Electrons at fillings 1/5, 2/5 and 3/5 of the lowest Landau level, between two metal gates

Spin-polarized electrons on the infinite plane are confined to the lowest Landau level, with ν particles per flux quantum. Lengths are in magnetic lengths ℓ, and energies in e²/ℓ. Metal planes lie at distance 1 on both sides. The pair potential is v(r) = Σⱼ (−1)ʲ/√(r² + 4j²), summed over all integers j, with transform v̂(k) = 2π tanh(k)/k. We bound ε, the least interaction energy per particle less the uniform mean field, in this projected model.

Bounds are rounded outwards: lower ones and their terms down, and upper ones (the trial states' energies) up. Gaps and percentages come from the printed numbers.

The guiding centres Rⱼ have a structure factor s = ⟨|Σⱼ exp(ik·Rⱼ)|²⟩/N ≥ 0, averaged over angles and without the mean density's peak. Write x = k² and [f] = ∫s f exp(−x/2) dx. A particle has on average aₘ = 2ν − 2(−1)ᵐ + [Lₘ] ≥ 0 partners of relative angular momentum m, with Laguerre's Lₘ(x). The statistics make aₘ = 0 for even m. Pairs of holes can't be negative in number either, so aₘ ≥ 8 − 4/ν for odd m. With U = v̂/(4π), ε = ε₀ + [U]/2, where ε₀ = −½∫U exp(−x/2) dx = −0.348409, rounded down. Since s ≥ 0, any W ≤ U has [W] ≤ [U]. A certificate is a W whose moment the constraints bound from below. Interval arithmetic proves each inequality for all x > 0.

Those are the pair constraints. For three-fermion operators O, ⟨O†O + OO†⟩ ≥ 0 gives matrix conditions on the same unknowns. T2 is for a pair with odd m and a hole with angular momentum j about it, up to some m + j. Its diagonal is aₘ/4 + [ψ] ≥ 1, where ψ = 2(i!/(i + l)!) xˡ Lᵢ⁽ˡ⁾(x)² exp(−x/2), i = min(m, j) and l = |m − j|. T1 is for three particles, up to some total angular momentum, and starts with 3a₁ + a₃ ≥ 16 − 16/(3ν).

ν = 1/5.
W = 0.3858L₀ + 0.0573L₁ + 0.0136L₂ + 0.0033L₃ = 0.46 − 0.0944x + 0.0235x²/2 − 0.0033x³/6 ≤ U

x | 0.5 | 1 | 1.8 | 4 | 7.6 | 10 | 15
U | 0.4305 | 0.3808 | 0.3250 | 0.2410 | 0.1799 | 0.1575 | 0.1290
W | 0.4157 | 0.3768 | 0.3249 | 0.2352 | 0.1798 | 0.1410 | −0.1685

So [W] = 0.6776 − 0.92ν + 0.0573a₁ + 0.0033a₃, and ε ≥ −0.348409 + 0.246800 = −0.101609.

ν = 2/5.
W = 0.3741L₀ + 0.0502L₁ + 0.0106L₂ + 0.0024L₃ = 0.4373 − 0.0786x + 0.0178x²/2 − 0.0024x³/6 ≤ U

x | 0.5 | 1 | 2 | 2.8 | 4 | 7.2 | 10 | 15
U | 0.4305 | 0.3808 | 0.3141 | 0.2785 | 0.2410 | 0.1846 | 0.1575 | 0.1290
W | 0.4002 | 0.3672 | 0.3125 | 0.2782 | 0.2397 | 0.1835 | 0.1413 | −0.0892

So [W] = 0.32076 + 0.043a₁ + 0.0024(3a₁ + a₃ − 8/3), and ε ≥ −0.34841 + 0.16038 = −0.18803.

ν = 3/5. Use the same certificate.

So [W] = 0.21384 + 0.043(a₁ − 4/3) + 0.0024(3a₁ + a₃ − 64/9), and ε ≥ −0.34841 + 0.10692 = −0.24149.

Upper bounds come from Hartree–Fock states. Uniform occupation gives νε₀, and each density wave adds its direct energy less its exchange. Laughlin's 1/p state has aₘ = 0 for m < p, so its energy is at most the largest that the constraints then allow. One crystal that converged poorly is left out.

State | ν = 1/5 | ν = 2/5 | ν = 3/5
uniform occupation | −0.06968 | −0.1393 | −0.2090
stripes | −0.09173 (period 4.2) | −0.1649 (period 3.8) | −0.2260 (period 3.8)
triangular Wigner crystal | −0.09785 | −0.1707 | −0.2299 (of holes)
Laughlin fluid | −0.09648 (1/5) | – | –
triangular crystal of 2-particle bubbles | – | −0.1572 | −0.2209 (of holes)
domains of Laughlin's 1/3 and 2/3 | – | −0.1628 | −0.2247

Optimized lower bounds follow, first from the pair constraints up to a given m, and last with one group of them left out.

Constraints | ν = 1/5 | ν = 2/5 | ν = 3/5 | Time
s ≥ 0 alone | −0.34841 | −0.3485 | −0.3485 | –
m ≤ 1 | −0.11598 | −0.1925 | −0.2445 | 0.03 s
m ≤ 3 | −0.10157 | −0.1897 | −0.2426 | 0.05 s
m ≤ 5 | −0.09967 | −0.1887 | −0.2420 | 0.04 s
m ≤ 7 | −0.09946 | −0.1887 | −0.2419 | 0.05 s
m ≤ 11 | −0.09945 | −0.1883 | −0.2417 | 0.08 s
m ≤ 15 | −0.09943 | −0.1883 | −0.2417 | 0.1 s
m ≤ 19 | −0.09941 | −0.1883 | −0.2417 | 0.1 s
pairs and T1 to 15 | −0.09941 | −0.1874 | −0.2411 | 0.1 s
pairs and T2 to 4 | −0.09941 | −0.1883 | −0.2417 | 0.1 s
pairs and T2 to 10 | −0.09937 | −0.1852 | −0.2396 | 0.6 s
pairs and T1 to 15 and T2 to 16 | −0.09925 | −0.1847 | −0.2393 | 1.6 s
m ≤ 19 without the statistics' zeros | −0.09943 | −0.1896 | −0.2426 | –
m ≤ 19 without aₘ ≥ 0 | −0.15058 | −0.2001 | −0.2417 | –
m ≤ 19 without hole pairs | – | – | −0.2495 | –

With gaps relative to the best trial state's gain over uniform occupation:
At ν = 1/5, −0.09925 ≤ ε ≤ −0.09785 (5.0%); T1 and T2 close 10% of the gap that pairs leave.
At ν = 2/5, −0.1847 ≤ ε ≤ −0.1707 (45%); T1 and T2 close 20% of the gap that pairs leave.
At ν = 3/5, −0.2393 ≤ ε ≤ −0.2299 (45%); T1 and T2 close 20% of the gap that pairs leave.

The first amplitudes at the relaxations' optima are uncertified, and 0 means under 0.0005.

m | 1 | 3 | 5 | 7
pseudopotential Vₘ | 0.0656 | 0.00786 | 0.00167 | 0.000462
ν = 1/5: aₘ with pair constraints | 0 | 0 | 0 | 0.83
with T1 and T2 | 0 | 0 | 0.03 | 2.20
in the best trial state | 0.01 | 0.17 | 0.71 | 1.38
ν = 2/5: aₘ with pair constraints | 0 | 2.04 | 4.33 | 0.10
with T1 and T2 | 0.05 | 3.03 | 1.69 | 0.69
in the best trial state | 0.58 | 2.01 | 2.11 | 1.28
ν = 3/5: aₘ with pair constraints | 1.33 | 2.69 | 4.22 | 1.40
with T1 and T2 | 1.37 | 3.35 | 2.46 | 1.79
in the best trial state | 1.72 | 2.68 | 2.74 | 2.19